Bose–Hubbard model on the stacked honeycomb lattice at filling 3/2

Each site of the infinite stacked honeycomb lattice (honeycomb layers directly above one another) holds any number of bosons, n = b†b. A site has 3 in-plane bonds and 2 interlayer bonds.
H = −Σ_in-plane K_ij − ½ Σ_interlayer K_ij + Σ u_i, with K_ij = b_i†b_j + h.c. and u = 2n(n − 1).
Bound e, the lowest energy per site at mean density ⟨n⟩ = 3/2.

Bounds and percentage ranges are rounded outwards (lower ends down, upper ends up). Gaps and other percentages come from the printed numbers.

Anderson's bound writes H as a sum of overlapping cluster Hamiltonians h, each at least its lowest level. Single bonds need no chemical potential here. Each h conserves N = Σ n, so small N can be diagonalized (levels at or near the minimum are rounded down, to certified floors). For the tail of large N, h is bounded by a sum of one-site floors, since ±K_ij ≤ n_i + n_j.
An in-plane bond has h = −K₁₂ + ¼(u₁ + u₂). On |2, 1⟩, |3, 0⟩ (symmetrized) it is [−1, −√3; −√3, 3]. For N = 0…4 the lowest levels are 0, −1, −1.562, −1.6458, −1.247. For whole n the floor is 0.5n² − 1.5n ≥ n − 3 on each end, so h ≥ N − 6, which is at least −1 from N = 5 on.
An interlayer bond has 1/2 times the h of an in-plane bond.
So e ≥ 3/2 × (−1.6458) − 0.8229 ≥ −3.292.

For the star of bonds around a site, let h be 0.58u − 0.73n at the centre, plus the mean of 0.33u − 0.07n − 1.5K over its 3 in-plane neighbours, plus the mean of 0.09u + 0.05n − 0.5K over its 2 interlayer neighbours. For N = 0…12 the lowest levels are 0, −1.374, −2.13, −2.682, −3.094, −3.4, −3.619, −3.764, −3.842, −3.856, −3.808, −3.7, −3.533, and none is below −3.307 from there to N = 18. For whole n the floor is 1.16n² − 3.89n ≥ 0.3n − 3.74 on the centre, 0.22n² − (223/300)n ≥ 0.3n − 181/150 on each of 3 tips and 0.09n² − 0.315n ≥ 0.3n − 1.035 on each of 2 tips, so h ≥ 0.3N − 9.43, which is at least −3.73 from N = 19 on. The stars add up to H with u replaced by u − 0.75n, so e ≥ 1.125 − 3.856 ≥ −2.731.

Trial states bound e from above. The best Gutzwiller product of one-site states that was found has probabilities P(0), P(1), … ≈ 0.104, 0.421, 0.360, 0.102, 0.012, 0.001, <0.001, … with |⟨b⟩| = 1.17. From its unrounded amplitudes, on-site energy 2.9893 and hopping −5.4706 give e ≤ −2.481. Products of clusters of 2 sites, holding 1/3 of the in-plane bonds, give −2.499. Those of 4 sites, holding 1/2 of the in-plane bonds, give −2.508.

In the table, a cluster's bonds first have equal weights within a class, each with its share of its ends. Then each u, n and bond gets its own weight. The chemical potential is optimized for every entry. Sectors up to the listed N are certified one by one, on symmetric states, which hold the lowest level by Perron–Frobenius. Gaps from the reweighted bounds to −2.508 are relative to T = 5.47, the size of the hopping energy in the cluster product.
clusters | sites | N ≤ | states in the largest sector | e ≥ (equal) | e ≥ (reweighted) | gap | seconds
bonds | 2, 2 | 24 | 13 | −3.292 | −3.292 | 14% | 0.2
4-rings | 4 | 10 | 76 | −2.923 | −2.923 | 7.6% | 0.06
stars | 6 | 18 | 4330 | −2.738 | −2.731 | 4.1% | 2
two 4-rings on one bond | 6, 6 | 18 | 8536 | −2.809 | −2.764 | 4.7% | 5

Once averaged over the lattice's symmetries, a state has the same ⟨n⟩, ⟨u⟩ and ⟨K⟩ throughout each class, and reweighting exploits that. The optimum of the equally weighted stars has these uncertified averages:
part | averages | its best share of the class's u or K
α: 1 site of degree 5 | ⟨n⟩ = 1.50, ⟨u⟩ = 2.90 | 0.58
β: 3 sites of degree 1 | ⟨n⟩ = 1.50, ⟨u⟩ = 2.79 | 0.33
γ: 2 sites of degree 1 | ⟨n⟩ = 1.49, ⟨u⟩ = 2.69 | 0.09
3 in-plane bonds α–β | ⟨K⟩ = 2.80 | 1.00
2 interlayer bonds α–γ | ⟨K⟩ = 2.74 | 1.00
After reweighting, ⟨u⟩ = 2.84 on sites, ⟨K⟩ = 2.79 on in-plane bonds and ⟨K⟩ = 2.75 on interlayer bonds. Leaving the weights of n or of u unoptimized gives −2.734 or −2.738. With all weights free, also making equivalent sites agree on every P(n) up to n = 5 adds nothing visible. At the reweighted optimum (−2.731) the 6-site cluster has N = 9, and P(n) ≈ 0.091, 0.429, 0.379, 0.093, 0.008, <0.001, … on a site of degree 5, against 0.102, 0.422, 0.363, 0.101, 0.011, 0.001, <0.001, … in the cluster product. Thus −2.731 ≤ e ≤ −2.508, and the Gutzwiller bound is too high by 0.49% to 4.6% of T.

With the hopping scaled by s, using reweighted stars:
s | e ≥ | Gutzwiller e ≤ | its largest |⟨b⟩|
1/4 | 1.124 | 1.242 | 0.99
1/2 | −0.053 | 0.130 | 1.10
3/4 | −1.360 | −1.138 | 1.15
5/4 | −4.138 | −3.866 | 1.18
3/2 | −5.568 | −5.278 | 1.19
2 | −8.467 | −8.150 | 1.20
As e is concave in s, the true hopping energy at s = 1 is at least (−8.467 + 2.508)/1 = −5.959 and at most (−2.508 + 0.053)/0.5 = −4.91.